Two protons and six neutrons in the 0g9/2 shell with pairing and a quadrupole force: bounds on the lowest I = 0, T = 2 level

Two protons and six neutrons occupy one j = 9/2 orbit, a finite basis of 20 states, as in the simplest model of ⁸⁸Mo on a ⁸⁰Zr core. In MeV,
H = −2 n₀ − 0.88 n₁ − 0.65 n₂ − 0.35 n₃ − 0.02 n₄ + 0.29 n₅ + 0.48 n₆ + 0.48 n₇ + 0.18 n₈ − 0.55 n₉,
where n_J counts the pairs of angular momentum J = 0, …, 9 (isospin 1 for even J, 0 for odd). The pair energies are those of a quadrupole–quadrupole attraction, rounded, with a further 1 MeV of attraction for J = 0. Bound E, the lowest of the ten levels with total spin I = 0 and isospin T = 2.

Bounds are rounded outwards (lower ones down, upper ones up), and the certificate's collected terms down. Gaps and percentages come from the printed numbers.

⟨H⟩ depends only on the mean n_J ≥ 0, so minimizing it under any conditions that every state obeys bounds E from below. There are 8·7/2 = 28 pairs, so E ≥ 28·(−2) = −56. Written as a sum over pairs, T² fixes Y = n₀ + n₂ + n₄ + n₆ + n₈ at T(T + 1)/2 + 3·8·6/8 = 21. Likewise I² fixes X = 2 n₁ + 6 n₂ + 12 n₃ + 20 n₄ + 30 n₅ + 42 n₆ + 56 n₇ + 72 n₈ + 90 n₉ at I(I + 1) + 8·6·j(j + 1) = 1188. These sum rules give −28.96, at n₀ = 53/4, n₈ = 31/4 and n₉ = 7.

The square of the rank-k multipole operator (k = 2, …, 9) can't be negative. Recoupled into pairs, it is G_k = 8 + 2 Σ R_k(J) n_J ≥ 0, with R_k(J) = −10(−1)^J{9/2 9/2 J; 9/2 9/2 k} (a 6j symbol). The isovector one (k ≥ 1) is G′_k = 24 + 2 (Σ_(J even) − 3 Σ_(J odd)) R_k(J) n_J ≥ 0. The SO(5) quasi-spin Casimir gives n₀ = [(8 − v)(18 − v)/4 + t(t + 1) − 6]/10 at seniority v and reduced isospin t. State counting allows (v, t) = (0, 0), (4, 2), (4, 0) and (6, 1), with n₀ = 3, 7/5, 4/5 and 1/5, so 1/5 ≤ n₀ ≤ 3.

Of these 19 inequalities the minimum violates ten. Each step imposes the violated one that raises the bound most. Only the closest runners-up are named, and bounds come from the unrounded minima.
1. Imposing n₀ ≤ 3 gives E ≥ −15.90, at n₀ = 3, n₂ = 123/11, n₈ = 75/11 and n₉ = 7. In its place, G₃ (which was −22) would give −17.00, G₉ (which was −19) would give −18.37 and G₅ (which was −22) would give −18.66.
2. G₉ = 8 − (92378 n₀ − 75582 n₁ + 50388 n₂ − 27132 n₃ + 11628 n₄ − 3876 n₅ + 969 n₆ − 171 n₇ + 19 n₈ − n₉)/46189 is −10.2 there. Imposing G₉ ≥ 0 gives E ≥ −13.33, at n₀ = 3, n₁ ≈ 3.30, n₂ ≈ 6.78, n₈ ≈ 11.22 and n₉ ≈ 3.70. In its place, G₃ (which was −8.4) would give −13.47, G′₁ (which was −30) would give −14.27 and G′₃ (which was −8.8) would give −14.74.
3. G₃ = 8 − (6006 n₀ + 4550 n₁ + 2093 n₂ − 555 n₃ − 2429 n₄ − 2709 n₅ − 1120 n₆ + 1568 n₇ + 2940 n₈ − 1764 n₉)/3003 is −16.5 there. Imposing G₃ ≥ 0 gives E ≥ −10.91, at n₀ = 3, n₁ ≈ 1.72, n₂ ≈ 2.55, n₄ ≈ 8.06, n₈ ≈ 7.40 and n₉ ≈ 5.28. In its place, G′₉ (which was −5.6) would give −12.02.
4. G′₁ = 24 − (198 n₀ − 570 n₁ + 174 n₂ − 450 n₃ + 118 n₄ − 234 n₅ + 30 n₆ + 78 n₇ − 90 n₈ + 486 n₉)/99 is −5.4 there. Imposing G′₁ ≥ 0 gives E ≥ −10.34, at n₀ = 3, n₁ ≈ 2.10, n₂ ≈ 1.57, n₄ ≈ 8.66, n₈ ≈ 7.78 and n₉ ≈ 4.90. In its place, G₅ (which was −0.64) would give −10.75.
5. G₇ = 8 − (43758 n₀ − 5746 n₁ − 21216 n₂ + 11424 n₃ + 11288 n₄ − 19176 n₅ + 12597 n₆ − 4603 n₇ + 927 n₈ − 81 n₉)/21879 is −0.71 there. Imposing G₇ ≥ 0 gives E ≥ −10.21, at n₀ ≈ 2.94, n₁ ≈ 1.13, n₂ ≈ 2.47, n₃ ≈ 1.09, n₄ ≈ 7.59, n₈ ≈ 8.00 and n₉ ≈ 4.78. In its place, G₅ (which was −1.7) would give −10.28.
Now all 19 hold, and n₀ ≤ 3 is no longer tight. For a certificate, subtract the conditions with rounded multipliers, collect terms, and give all 28 pairs the lowest coefficient:
H ≥ H − 0.01616 G₉ − 0.4571 G₃ − 0.1471 G′₁ − 0.2136 G₇ − 0.8084 (Y − 21) − 0.01159 (X − 1188)
≥ 21.7200 − 1.1405 n₀ − 1.1401 n₁ − 1.1404 n₂ − 1.1402 n₃ − 1.1404 n₄ − 1.0064 n₅ − 0.8178 n₆ + 0.1405 n₇ − 1.1401 n₈ − 1.1403 n₉
≥ 21.7200 − 28·1.1405 ≥ −10.22. The unrounded certificate, which isn't printed, proves the stronger −10.21.
Leaving out one group at a time, the linear program falls to −13.99 without the odd-rank G_k and to −10.75 without the G′_k, and can spare seniority or the even-rank G_k.

Trial states in this sector bound E from above. The one of seniority 0, with n_J ≈ 3.00, 0.38, 2.05, 0.89, 3.68, 1.40, 5.32, 1.91, 6.95, 2.42, gives E ≤ −4.25. One of greatest G₂, with n_J ≈ 1.80, 0.61, 3.64, 1.44, 4.29, 0.81, 4.06, 0.70, 7.20, 3.44, gives E ≤ −5.17. The best I = 0, T = 2 vector in 606 determinants (30 ms), with n_J ≈ 2.43, 0.60, 2.91, 1.21, 4.29, 0.96, 4.21, 0.97, 7.17, 3.26, gives E ≤ −5.52. The best vector's excess of 4.70 MeV over −10.22 comes from the certificate's terms (multiplier times value in the unrounded state), led by 0.3227·4.21 for n₆ (29%), 0.1471·8.62 for G′₁ (27%), 1.281·0.974 for n₇ (27%), 0.2136·1.61 for G₇ (7%) and 0.4571·0.729 for G₃ (7%).

For O of the form a†a†a† (T1) or a†a†a (T2), the three-body terms of O†O + OO† ≥ 0 cancel, which leaves 49 matrix conditions on the n_J, of size ≤ 10. Step 5 violates 22, above all T2 at rank 3/2 and isospin 1/2. That one implies −7 n₀ − 7 n₁ − 4 n₂ + 13 n₃ + 16 n₄ + 30 n₅ + 78 n₆ + 18 n₇ − 57 n₈ + 34 n₉ ≥ 0, where step 5 has −196, and this cut alone gives −9.49. With all 49, a minimum (uncertified) has n_J ≈ 2.11, 0.82, 3.35, 1.20, 5.10, 0.65, 3.06, 0.55, 7.37, 3.78.
conditions | E ≥ | gap | time
sum rules | −28.96 | 351% | <1 ms
linear program | −10.21 | 70% | 3 ms
+ T1 | −8.90 | 51% | 30 ms
+ T2 | −6.48 | 14% | 60 ms
Gaps to the upper bound are shares of the 6.67 MeV of binding below 1.15, the mean energy of all T = 2 states. So −6.48 ≤ E ≤ −5.52 MeV, with the lower bound from the T2 row, whose own certificate isn't printed.

Nearby spins have these numbers of levels, two lower bounds and upper bound.
I | levels | linear program | + T1, T2 | E ≤
0 | 10 | −10.21 | −6.48 | −5.52
1 | 13 | −8.54 | −5.56 | −2.46
2 | 32 | −9.39 | −6.38 | −4.69
3 | 32 | −8.80 | −5.88 | −2.95
4 | 47 | −9.26 | −6.16 | −3.94
5 | 44 | −8.63 | −5.66 | −2.80
6 | 52 | −9.05 | −5.80 | −3.41
7 | 45 | −8.38 | −5.29 | −2.63
The lowest T = 2 level lies at or below −5.52. Run on all 21 possible spins, listed or not, the linear program leaves I ≤ 15 for it, the least bound among the rest being −5.29 at I = 16. Adding T1 and T2 leaves I ≤ 6, the least bound among the rest being −5.29 at I = 16, where only the linear program was run.